Quenched free energy of a disordered directed polymer on three lanes

A directed path runs along three lanes, and at each step stays, with weight x, or moves to an adjacent lane. It then gains the weight u, v or w of the lane it is in. Steps are independently of type A with (v, w) = (1, 5) or B with (v, w) = (5, 1), equally likely, and x = 4 and u = 1 throughout. Bound γ = lim ⟨ln Z⟩/N = −βf per step.

Bounds are rounded outwards (lower ones down, upper ones up), as are the least and greatest ratios below. Gaps come from the printed numbers.

The state is the lane. From the old state (row) to the new (column), the transfer matrices are A = [4 1 0; 1 4 5; 0 1 20] and B = [4 5 0; 1 20 1; 0 5 4].

By Jensen, averaging Z itself bounds γ from above: (1/2)A + (1/2)B = [4 3 0; 1 12 3; 0 3 12] has the characteristic polynomial λ³ − 28λ² + 228λ − 504 and top eigenvalue 15.1377, so γ ≤ 2.7172. Multiplying each type's matrix by some c > 0 only adds ⟨ln c⟩ to γ, but can improve this annealed bound (Morita). Here that gains almost nothing. Such weights on runs of 2, 3 and 4 steps give 2.6872, 2.68349 and 2.68275. From below, ln Z is convex in the entries' logarithms, so each entry may be replaced by its geometric mean: [4 2.23607 0; 1 8.94427 2.23607; 0 2.23607 8.94427] has eigenvalue 11.3379, and γ ≥ 2.4281.

End the product of matrices with the column e = (1, 3, 1), which doesn't change γ. A step M after the k steps W multiplies Z by a weighted mean of the ratios of WMe's components to We's, whatever came earlier. So the mean logarithms of the least and greatest ratio bound γ.
k = 0: Ae = (7, 18, 23): 6 to 23; Be = (19, 62, 19): 19 to 62/3. So (1/2) ln 6 + (1/2) ln 19 ≤ γ ≤ (1/2) ln 23 + (1/2) ln(62/3), or 2.368 ≤ γ ≤ 3.083.
k = 1: AAe = (46, 194, 478): 46/7 to 478/23; ABe = (138, 362, 442): 442/23 to 181/9; BAe = (118, 390, 182): 118/19 to 182/19; BBe = (386, 1278, 386): 386/19 to 639/31. So (1/4) ln(46/7) + (1/4) ln(442/23) + (1/4) ln(118/19) + (1/4) ln(386/19) ≤ γ ≤ (1/4) ln(478/23) + (1/4) ln(181/9) + (1/4) ln(182/19) + (1/4) ln(639/31), or 2.419 ≤ γ ≤ 2.831.
k = 2: AAAe = (378, 3212, 9754): 189/23 to 20.406; AABe = (914, 3796, 9202): 19.251 to 457/23; ABAe = (862, 2588, 4030): 431/69 to 155/17; ABBe = (2822, 7428, 8998): 20.357 to 20.520; BAAe = (1154, 4404, 2882): 577/59 to 1441/91; BABe = (2362, 7820, 3578): 1789/91 to 782/39; BBAe = (2422, 8100, 2678): 6.274 to 6.938; BBBe = (7934, 26332, 7934): 20.554 to 20.605. The unrounded ratios give 2.503 ≤ γ ≤ 2.745.
k = 3: AAAAe = (4724, 61996, 198292): 12.497 to 20.330; AAABe = (7452, 62108, 187836): 19.257 to 138/7; AABAe = (6036, 31364, 83188): 6.603 to 9.041; AABBe = (18716, 77524, 187388): 20.363 to 20.478; ABAAe = (9020, 33180, 62044): 10.464 to 15.396; ABABe = (17268, 51532, 79380): 19.697 to 20.033; ABBAe = (17788, 48212, 61660): 6.303 to 6.853; ABBBe = (58068, 152932, 185012): 20.561 to 20.589; BAAAe = (17572, 74372, 55076): 15.227 to 19.111; BAABe = (22636, 86036, 55788): 19.357 to 19.616; BABAe = (16388, 56652, 29060): 6.938 to 8.122; BABBe = (48428, 160380, 73132): 20.439 to 20.509; BBAAe = (26636, 92116, 33548): 10.997 to 12.528; BBABe = (48548, 162340, 53412): 19.944 to 20.045; BBBAe = (50188, 167100, 51212): 6.325 to 6.455; BBBBe = (163396, 542508, 163396): 20.594 to 20.603. The unrounded ratios give 2.592 ≤ γ ≤ 2.710.

Gaps are relative to the plain annealed bound's excess over the last row's midpoint, 0.0346.
k | sequences | γ ≥ | γ ≤ | gap | time
3 | 16 | 2.592 | 2.710 | 341% | <0.01 s
4 | 32 | 2.641 | 2.695 | 156% | <0.01 s
5 | 64 | 2.664 | 2.688 | 69% | <0.01 s
6 | 128 | 2.6749 | 2.6847 | 28% | <0.01 s
7 | 256 | 2.6793 | 2.6835 | 12% | <0.01 s
8 | 512 | 2.6812 | 2.6830 | 5.2% | <0.01 s
10 | 2,048 | 2.68233 | 2.68265 | 0.92% | 0.01 s
12 | 8,192 | 2.682536 | 2.682593 | 0.16% | 0.06 s
14 | 32,768 | 2.682573 | 2.682584 | 0.032% | 0.2 s
16 | 131,072 | 2.6825794 | 2.6825813 | 0.0055% | 0.9 s
18 | 524,288 | 2.68258064 | 2.68258097 | 0.00095% | 3 s

The periodic chain AB = [17 40 1; 8 110 24; 1 120 81] grows at 2.5143 per step, below γ. Long pure stretches, with eigenvalues 20.3078 and 12 + √74, give 3.0182, above γ.